Cluster expansion of a lattice gas on the checkerboard lattice: how to share the energy among clusters

The infinite checkerboard lattice consists of the integer points (x, y) with x + y odd, with metric R² = x² + y². Only symmetries that also keep the grid of points with x and y both even count. Each site has an occupation n = 0 or 1, and H = Σ V nᵢnⱼ + Σ W nᵢnⱼnₖ − Σ μ nᵢ, counting each pair once, with couplings labelled by symmetry class. W acts on every image of the right triangle (−1,0), (1,0), (0,1) (2 per site).

class | R² | example | pairs per site
1 | 2 | (1,0) to (0,1) | 2
2 | 4 | (−1,0) to (1,0) | 1
3 | 8 | (−1,0) to (1,2) | 2

Bound the ground-state energy per site, E₀, for (V₁, V₂, V₃, W, μ) = (3, −2, 1, −1, 5), (10, −1, 2, 2, 7) and (5, 3, 1, 1, 23).

With spatial averages θ = ⟨n⟩, P = ⟨nᵢnⱼ⟩ and T = ⟨nᵢnⱼnₖ⟩, the energy per site is E = 2V₁P₁ + V₂P₂ + 2V₃P₃ + 2WT − μθ. If a cluster's energy ε averages to E over its symmetry images, then E₀ ≥ min ε. Equal shares divide each coefficient by the number of such terms in the cluster. Optimized shares, from a linear program, move weight between terms that are congruent under the lattice's symmetries. Consistent marginals also allow differences of congruent products that are not in H, which average to zero too. Every bound is checked exactly on all states. The clusters need not be nested, and a site's letter also stands for its value.

sites | cluster | terms in θ, P₁, P₂, P₃, T | states up to symmetry
5 | a (0,−1), b (2,−1), c (1,0), d (0,1), e (2,1) | 5, 4, 2, 2, 2 | 14
8 | a (0,−1), b (−1,0), c (1,0), d (0,1), e (2,1), f (1,2), g (3,2), k (2,3) | 8, 10, 4, 4, 8 | 76
9 | a (1,−2), b (0,−1), c (2,−1), d (−1,0), e (1,0), f (3,0), g (0,1), k (2,1), l (1,2) | 9, 12, 4, 6, 8 | 168
12 | a (0,−1), b (2,−1), c (−1,0), d (1,0), e (3,0), f (0,1), g (2,1), k (−1,2), l (1,2), m (3,2), o (0,3), p (2,3) | 12, 16, 8, 8, 16 | 570

The 5-site cluster can be checked by hand. The table below lists its states up to symmetry, with their sums of the terms in θ, P₁, P₂, P₃, T, and their energies.
For (3, −2, 1, −1, 5), equal shares for (θ, P₁, P₂, P₃, T) are (−1, 3/2, −1, 1, −1), which gives ε₁ ≥ −4. Adding (1/3)(a + b + d + e) − (4/3)c, which averages to 0, gives ε₁′ ≥ −8/3.
For (10, −1, 2, 2, 7), equal shares are (−7/5, 5, −1/2, 2, 2), which gives ε₂ ≥ −33/10. Adding (19/60)(a + b + d + e) − (19/15)c, which averages to 0, gives ε₂′ ≥ −8/3.
For (5, 3, 1, 1, 23), equal shares are (−23/5, 5/2, 3/2, 1, 1), which gives ε₃ ≥ −67/5. Adding (23/30)(a + b + d + e) − (46/15)c, which averages to 0, gives ε₃′ ≥ −31/3.

abcde | sums of its terms | 2ε₁ | 6ε₁′ | 10ε₂ | 12ε₂′ | 10ε₃ | 6ε₃′
00000 | 0, 0, 0, 0, 0 | 0 | 0 | 0 | 0 | 0 | 0
00001 | 1, 0, 0, 0, 0 | −2 | −4 | −14 | −13 | −46 | −23
00011 | 2, 0, 0, 0, 0 | −4 | −8 | −28 | −26 | −92 | −46
00100 | 1, 0, 0, 0, 0 | −2 | −14 | −14 | −32 | −46 | −46
00101 | 2, 1, 0, 0, 0 | −1 | −9 | 22 | 15 | −67 | −54
00111 | 3, 2, 0, 0, 0 | 0 | −4 | 58 | 62 | −88 | −62
01001 | 2, 0, 1, 0, 0 | −6 | −14 | −33 | −32 | −77 | −37
01010 | 2, 0, 0, 1, 0 | −2 | −2 | −8 | −2 | −82 | −40
01011 | 3, 0, 1, 1, 0 | −6 | −12 | −27 | −21 | −113 | −54
01101 | 3, 2, 1, 0, 1 | −4 | −16 | 73 | 80 | −63 | −47
01110 | 3, 2, 0, 1, 0 | 2 | 2 | 78 | 86 | −78 | −56
01111 | 4, 3, 1, 1, 1 | −1 | −5 | 129 | 151 | −74 | −49
11011 | 4, 0, 2, 2, 0 | −8 | −16 | −26 | −16 | −134 | −62
11111 | 5, 4, 2, 2, 2 | −2 | −6 | 200 | 240 | −60 | −36

For (3, −2, 1, −1, 5), take particles only where x ≡ 1 mod 2 (2-site cell). Its moments (θ, P₁, P₂, P₃, T) are (1/2, 0, 1/2, 1/2, 0), so E₀ ≤ −5/2. The table gives a lowest state of each cluster under equal shares, and its lower bounds. Gaps, in brackets, are relative to the ordering energy (a uniformly random configuration’s energy minus this one’s), −5/4 + 5/2 = 5/4. Consistent marginals gain nothing over optimized shares on these clusters.

sites | lowest state | equal | optimized
5 | 11011 | −4 (120%) | −8/3 (13%)
8 | 01101001 | −29/10 (32%) | −5/2
9 | 001111010 | −59/18 (62%) | −5/2
12 | 011000111101 | −8/3 (13%) | −5/2

So E₀ = −5/2. On 5 sites equal shares pick 11011, which, averaged over the cluster's symmetries, gives ⟨c⟩ = 0 but ⟨a⟩ = 1, although these are congruent.

For (10, −1, 2, 2, 7), take particles only where y ≡ 0 mod 3 (6-site cell). Its moments are (1/3, 0, 1/6, 0, 0), so E₀ ≤ −5/2. Gaps, in brackets, are relative to the ordering energy, 11/4 + 5/2 = 21/4. Consistent marginals gain nothing over optimized shares on these clusters.

sites | lowest state | equal | optimized
5 | 01001 | −33/10 (15%) | −8/3 (3.2%)
8 | 01001001 | −23/8 (7.1%) | −5/2
9 | 000111000 | −17/6 (6.3%) | −5/2
12 | 001110000011 | −19/6 (13%) | −5/2

So E₀ = −5/2.

For (5, 3, 1, 1, 23), take vacancies only where y ≡ 0 mod 3 (6-site cell). Its moments are (2/3, 1/3, 1/2, 1/3, 1/6), so E₀ ≤ −19/2. Gaps, in brackets, are relative to the ordering energy, −15/2 + 19/2 = 2. Consistent marginals gain nothing over optimized shares on these clusters.

sites | lowest state | equal | optimized
5 | 11011 | −67/5 (195%) | −31/3 (42%)
8 | 11011011 | −41/4 (38%) | −19/2
9 | 100101111 | −32/3 (58%) | −19/2
12 | 111010010111 | −77/6 (167%) | −19/2

So E₀ = −19/2.

The linear programs for the two largest clusters took 0.08 s on 9 sites and 0.2 s on 12 sites.